Josephson array at offset charge 1/2 on the simple orthorhombic lattice: moment bootstrap

On the infinite simple orthorhombic lattice, each site has a phase θ and an integer charge n = −i∂/∂θ. A site has 2 a-axis bonds, 2 b-axis bonds and 2 c-axis bonds. With ν = n − 1/2 and θ_ij = θ_i − θ_j,
H = ½ Σ ν_i² − 0.2 Σ_a-axis cos θ_ij − 0.05 Σ_b-axis cos θ_ij − 0.1 Σ_c-axis cos θ_ij.
Bound the ground-state energy per site, e.

Bounds and proved ranges are rounded outwards (lower ends down, upper ends up). Gaps come from the rounded bounds.

A first lower bound is an uncertainty relation. Let C + iS = 0.2 Σ_a-axis exp i(θ − θ_j) + 0.05 Σ_b-axis exp i(θ − θ_j) + 0.1 Σ_c-axis exp i(θ − θ_j) around a site, so that C² + S² ≤ 0.49. For A = ν − i(2/3)S, A†A ≥ 0 reads ν² ≥ (2/3)C − (4/9)S². A site's energy is at least ½ν² − ½C ≥ (2/9)C² − (1/6)C − 49/450, so e ≥ −0.141. Using instead ν² ≥ 1/4 and C ≤ 0.7 gives −0.225.

Trial states give the upper bounds 0.0046 from a mean-field product with ⟨n⟩ = 0.50 and |⟨exp iθ⟩| = 0.66; −0.00009 from a product of clusters of 4 sites.

The bootstrap works with the moments of a large periodic lattice's ground state, which stays a ground state when averaged over the space group, complex conjugation, the global phase and (θ, ν) → (−θ, −ν). Let 1 be a neighbour of site 0 across an a-axis bond, 2 be a neighbour across a b-axis bond and 3 be a neighbour across a c-axis bond, with a prime for another such neighbour, and average over the choices. Products are Weyl-ordered. Then
e = ½⟨ν²⟩ − 0.2⟨cos(θ₀ − θ₁)⟩ − 0.05⟨cos(θ₀ − θ₂)⟩ − 0.1⟨cos(θ₀ − θ₃)⟩.
Minimizing this under constraints that the ground state obeys gives a lower bound. For any operators O, the matrix ⟨O†O′⟩ is positive (positivity), and ⟨[H, O]⟩ = 0 (stationarity). As no O can lower the energy, the matrix G(O, O′) = ½⟨O†[H, O′] + O′†[H, O]⟩ is positive too (stability). For example,
⟨[H, ν₀ exp i(θ₀ − θ₁)]⟩ = −0.1 − 0.1⟨cos(θ₁ − θ₁′)⟩ − 0.05⟨cos(θ₁ − θ₂)⟩ − 0.1⟨cos(θ₁ − θ₃)⟩ − ⟨ν₀ν₁ cos(θ₀ − θ₁)⟩ + ⟨ν₀² cos(θ₀ − θ₁)⟩ + 0.1⟨cos(2θ₀ − 2θ₁)⟩ + 0.1⟨cos(2θ₀ − θ₁ − θ₁′)⟩ + 0.05⟨cos(2θ₀ − θ₁ − θ₂)⟩ + 0.1⟨cos(2θ₀ − θ₁ − θ₃)⟩ = 0
⟨[H, ν₀ exp i(θ₀ − θ₂)]⟩ = −0.025 − 0.2⟨cos(θ₁ − θ₂)⟩ − 0.025⟨cos(θ₂ − θ₂′)⟩ − 0.1⟨cos(θ₂ − θ₃)⟩ − ⟨ν₀ν₂ cos(θ₀ − θ₂)⟩ + ⟨ν₀² cos(θ₀ − θ₂)⟩ + 0.025⟨cos(2θ₀ − 2θ₂)⟩ + 0.2⟨cos(2θ₀ − θ₁ − θ₂)⟩ + 0.025⟨cos(2θ₀ − θ₂ − θ₂′)⟩ + 0.1⟨cos(2θ₀ − θ₂ − θ₃)⟩ = 0
G(ν, ν) = 0.2⟨cos(θ₀ − θ₁)⟩ + 0.05⟨cos(θ₀ − θ₂)⟩ + 0.1⟨cos(θ₀ − θ₃)⟩
G(exp(iθ), exp(iθ)) = 1/2
G(ν exp(iθ), ν exp(iθ)) = 1/8 + (3/2)⟨ν²⟩ + 0.2⟨cos(θ₀ − θ₁)⟩ + 0.05⟨cos(θ₀ − θ₂)⟩ + 0.1⟨cos(θ₀ − θ₃)⟩
G(exp(iθ), ν exp(iθ)) = 1/4 + ⟨ν²⟩

The first rung is positivity for the operators 1, ν₀, and ν_j and exp ±iθ_0j for the 6 neighbours j of site 0. Later rungs add stationarity and stability, which grow with the moments in use, and these groups of operators (not counting any that the first rung has):
phases (25 operators): exp iθ within two steps
two-step (66 operators): exp iθ_ik for two-step paths ijk that contain site 0
doubles (12 operators): exp 2iθ_ij on bonds at site 0
kicks (38 operators): exp iθ_i times 1, ν_i, ν_j or exp iθ_ij on the same bonds
currents (24 operators): ν_i exp ±iθ_ij there
integers: ⟨O†N(N − 1)O′⟩ is positive for phase factors O, as N = n₀ or n₀ + n_j is a whole number
Each dual certificate is checked in interval arithmetic. Its residual is controlled by a priori bounds from ⟨ν²⟩ ≤ 0.96, which holds because e is at most the energy of n = 0.

Each row keeps the earlier constraints. Where there was a choice, the first column shows the gap that each candidate would leave, and the best was taken. Gaps to −0.00009 are relative to the best trial state's gain over the state n = 0, which is 1/8 + 0.00009 = 0.12509.
gap if added | added | moments | largest matrix | e ≥ | gap | seconds (other candidates excluded)
– | first rung | 28 | 20 | −0.1051 | 84% | 0.02
phases 84%, two-step 66%, doubles 61%, kicks 49%, currents 49%, integers 71%, stationarity 84%, stability 84% | kicks | 100 | 38 | −0.0614 | 49% | 0.04
phases 46%, two-step 48%, doubles 49%, currents 49%, integers 33%, stationarity 47%, stability 49% | integers | 223 | 38 | −0.0412 | 33% | 0.1
phases 29%, two-step 32%, doubles 33%, currents 25%, stationarity 30%, stability 31% | currents | 229 | 44 | −0.0319 | 25% | 0.1
phases 19%, two-step 18%, doubles 24%, stationarity 24%, stability 25% | two-step | 998 | 110 | −0.0232 | 18% | 2
phases 18%, doubles 18%, stationarity 18%, stability 18% | stationarity | 998 | 110 | −0.0229 | 18% | 2
phases 18%, doubles 18%, stability 18% | stability | 1491 | 110 | −0.0225 | 18% | 9
phases 18%, doubles 18% | doubles | 1623 | 122 | −0.0224 | 18% | 9
– | phases | 1886 | 122 | −0.0224 | 18% | 15
The last rung has 151 stationarity equations. Its gap is 39% without integers, 25% without currents, 19% without two-step and still 18% without any one of stationarity, stability, doubles, kicks or phases.

Some optimal moments of the first and last rungs follow. They are uncertified, and quantities at an optimum use their unrounded values. Extremizing a moment on the last rung, with the energy held below the best trial state's, proves a range for it. A dash marks a first-rung moment that isn't in e, or a range that wasn't calculated.
moment | first rung | last rung | proved range
⟨ν²⟩ | 0.13 | 0.30 | 0.26 to 0.38
⟨cos(θ₀ − θ₁)⟩ | 0.50 | 0.51 | 0.35 to 0.57
⟨cos(θ₀ − θ₂)⟩ | 0.46 | 0.46 | −0.06 to 0.54
⟨cos(θ₀ − θ₃)⟩ | 0.475 | 0.482 | –
⟨ν₀ν₁⟩ | – | −0.071 | –
⟨cos(2θ₀ − 2θ₁)⟩ | – | 0.055 | –
At the last optimum, G(exp(iθ), ν exp(iθ))² ≤ G(exp(iθ), exp(iθ)) G(ν exp(iθ), ν exp(iθ)) reads 0.554² ≤ 0.500 × 0.755. In all, −0.0224 ≤ e ≤ −0.00009. Fitted to the last rung's moments, the operator A ≈ ν₀ − 0.27i Σ_a-axis sin θ_0j − 0.16i Σ_b-axis sin θ_0j − 0.17i Σ_c-axis sin θ_0j + 0.087i Σ_a-axis sin 2θ_0j + 0.091i Σ_b-axis sin 2θ_0j + 0.049i Σ_c-axis sin 2θ_0j has ⟨A†A⟩ = 0.028 before rounding, against 0.30 for its first term alone, so its square is a nearly tight constraint.

With kicks, integers, currents, two-step and stationarity added, at other Josephson couplings:
factor | e ≥ | trial state's e | ⟨ν²⟩
1/4 | 0.0941 | 0.1001 | 0.249 to 0.278
1/2 | 0.059 | 0.071 | 0.249 to 0.315
2 | −0.218 | −0.177 | 0.31 to 0.59
4 | −0.685 | −0.640 | 0.54 to 0.84